Barta and Temple with polynomials for a Coulomb-plus-linear potential in a ball

(a) A particle in the unit ball, with ψ = 0 on the boundary, has H = −∇² + V with V = 1/r + 2r (ħ²/2m = 1). E₀ is its lowest energy with angular momentum ℓ = 2. Enclose E₀.
(b) As in (a), with V = 2/r + 2r.
(c) As in (a), with V = 4/r + 2r.

Bounds are rounded outwards (lower ones down, upper ones up), the second level without V is rounded down, and energy variances are rounded up. Gaps and percentages come from the rounded numbers as printed.

(a) Writing ψ = r²Yf(r), with Y a spherical harmonic, makes f a radial function in 7 dimensions, with ∇²f = f″ + 6f′/r and weight r⁶.

If f > 0 inside, Barta's inequality gives E₀ ≥ inf U, where U = Hf/f.

For f = (1 − r)(1 − 3r/4) = 1 − 7r/4 + 3r²/4, Hf = 23/(2r) − 49/4 + 11r/4 − 7r²/2 + 3r³/2, and
  r(4 − 3r)(U − 137/4) = 46 − 140r + 443r²/4 − 6r³ = (r − 2/3)²(411/4 − 6r) + (1/3)(1 − r) ≥ 0
so E₀ ≥ 137/4 = 34.25.

Without V the second level of this sector is j² > 82, with j the second zero of the Bessel function of order 5/2. As
  r(V − 14/5) = 1 − 14r/5 + 2r² = 2(r − 7/10)² + 1/50 ≥ 0
H's second level is E₁ ≥ 82 + 14/5 > 84 = ρ. If E₁ ≥ ρ, then (H − E₀)(H − ρ) ≥ 0, so a state of mean energy η < ρ and variance σ² gives Temple's bounds η − σ²/(ρ − η) ≤ E₀ ≤ η.

For f = 1 − 4r/3 + r³/3, (H − 36)f = 9/r − 112/3 + 42r − 7r²/3 − 12r³ + 2r⁴/3. Averaging over the normalized measure, ⟨rⁿ⟩ = 7/(n + 7). Then
  ‖f‖² = ⟨1 − 8r/3 + 16r²/9 + 2r³/3 − 8r⁴/9 + r⁶/9⟩ = 1 − 7/3 + 112/81 + 7/15 − 56/99 + 7/117 = 592/57915
  (f, (H − 36)f) = ⟨9/r − 148/3 + 826r/9 − 166r²/3 − 64r³/3 + 92r⁴/3 − 5r⁵/3 − 4r⁶ + 2r⁷/9⟩ = 21/2 − 148/3 + 2891/36 − 1162/27 − 224/15 + 644/33 − 35/36 − 28/13 + 1/9 = 79/38610
  ‖(H − 36)f‖² = ⟨81/r² − 672/r + 19348/9 − 3178r + 15500r²/9 + 712r³ − 3157r⁴/3 + 112r⁵ + 1268r⁶/9 − 16r⁷ + 4r⁸/9⟩ = 567/5 − 784 + 19348/9 − 11123/4 + 108500/81 + 2492/5 − 2009/3 + 196/3 + 8876/117 − 8 + 28/135 = 1501/21060
so η = 36 + (79/38610)/(592/57915) = 42861/1184 and σ² = (1501/21060)/(592/57915) − (237/1184)² < 6.94. Thus E₀ ≥ 42861/1184 − 6.94/(84 − 42861/1184) > 36.054.

So 36.054 ≤ E₀ ≤ 36.201, a gap of 0.44% of the kinetic energy (33.2). Numerically (uncertified) E₀ ≈ 36.1455. On the same scale the lower bounds 34.250 and 36.054 miss it by 5.7% and 0.28%, and the upper by 0.17%.

(b) For f = (1 − r)(1 − 3r/4) = 1 − 7r/4 + 3r²/4, Hf = 25/(2r) − 14 + 7r/2 − 7r²/2 + 3r³/2, and
  r(4 − 3r)(U − 143/4) = 50 − 149r + 461r²/4 − 6r³ = (r − 2/3)²(329/4 − 6r) + 25(r − 11/15)² ≥ 0
so E₀ ≥ 143/4 = 35.75.

As
  r(V − 4) = 2 − 4r + 2r² = 2(1 − r)² ≥ 0
H's second level is E₁ ≥ 82 + 4 = 86 = ρ.

For f = 1 − 7r/4 + 3r²/4, (H − 38)f = 25/(2r) − 52 + 70r − 32r² + 3r³/2. Averaging over the normalized measure, ⟨rⁿ⟩ = 7/(n + 7). Then
  ‖f‖² = ⟨1 − 7r/2 + 73r²/16 − 21r³/8 + 9r⁴/16⟩ = 1 − 49/16 + 511/144 − 147/80 + 63/176 = 13/1980
  (f, (H − 38)f) = ⟨25/(2r) − 591/8 + 1363r/8 − 387r²/2 + 110r³ − 213r⁴/8 + 9r⁵/8⟩ = 175/12 − 591/8 + 9541/64 − 301/2 + 77 − 1491/88 + 21/32 = −1/2112
  ‖(H − 38)f‖² = ⟨625/(4r²) − 1300/r + 4454 − 8080r + 16531r²/2 − 4636r³ + 1234r⁴ − 96r⁵ + 9r⁶/4⟩ = 875/4 − 4550/3 + 4454 − 7070 + 115717/18 − 16226/5 + 8638/11 − 56 + 63/52 = 578/6435
so η = 38 + (−1/2112)/(13/1980) = 7889/208 and σ² = (578/6435)/(13/1980) − (15/208)² < 13.7. Thus E₀ ≥ 7889/208 − 13.7/(86 − 7889/208) > 37.642.

So 37.642 ≤ E₀ ≤ 37.928, a gap of 0.86% of the kinetic energy (33.2). Numerically (uncertified) E₀ ≈ 37.7726. On the same scale the lower bounds 35.750 and 37.642 miss it by 6.1% and 0.39%, and the upper by 0.47%.

(c) For f = (1 − r)(1 − 3r/4) = 1 − 7r/4 + 3r²/4, Hf = 29/(2r) − 35/2 + 5r − 7r²/2 + 3r³/2, and
  r(4 − 3r)(U − 116/3) = 58 − 500r/3 + 124r² − 6r³ = (r − 2/3)²(18 − 6r) + 98(r − 5/7)² ≥ 0
so E₀ ≥ 116/3 > 38.666.

As
  r(V − 6) = 4 − 6r + 2r² = (1 − r)(4 − 2r) ≥ 0
H's second level is E₁ ≥ 82 + 6 = 88 = ρ.

For f = 1 − 5r²/2 + 3r³/2, (H − 41)f = 4/r − 6 − 44r + 217r²/2 − 133r³/2 + 3r⁴. Averaging over the normalized measure, ⟨rⁿ⟩ = 7/(n + 7). Then
  ‖f‖² = ⟨1 − 5r² + 3r³ + 25r⁴/4 − 15r⁵/2 + 9r⁶/4⟩ = 1 − 35/9 + 21/10 + 175/44 − 35/8 + 63/52 = 1283/51480
  (f, (H − 41)f) = ⟨4/r − 6 − 54r + 259r²/2 + 69r³/2 − 1337r⁴/4 + 329r⁵ − 429r⁶/4 + 9r⁷/2⟩ = 14/3 − 6 − 189/4 + 1813/18 + 483/20 − 9359/44 + 2303/12 − 231/4 + 9/4 = 1/990
  ‖(H − 41)f‖² = ⟨16/r² − 48/r − 316 + 1396r + 102r² − 8726r³ + 70353r⁴/4 − 29389r⁵/2 + 20293r⁶/4 − 399r⁷ + 9r⁸⟩ = 112/5 − 56 − 316 + 2443/2 + 238/3 − 30541/5 + 492471/44 − 205723/24 + 10927/4 − 399/2 + 21/5 = 283/1320
so η = 41 + (1/990)/(1283/51480) = 52655/1283 and σ² = (283/1320)/(1283/51480) − (52/1283)² < 8.61. Thus E₀ ≥ 52655/1283 − 8.61/(88 − 52655/1283) > 40.857.

So 40.857 ≤ E₀ ≤ 41.041, a gap of 0.55% of the kinetic energy (33.3). Numerically (uncertified) E₀ ≈ 41.0057. On the same scale the lower bounds 38.666 and 40.857 miss it by 7.0% and 0.45%, and the upper by 0.11%.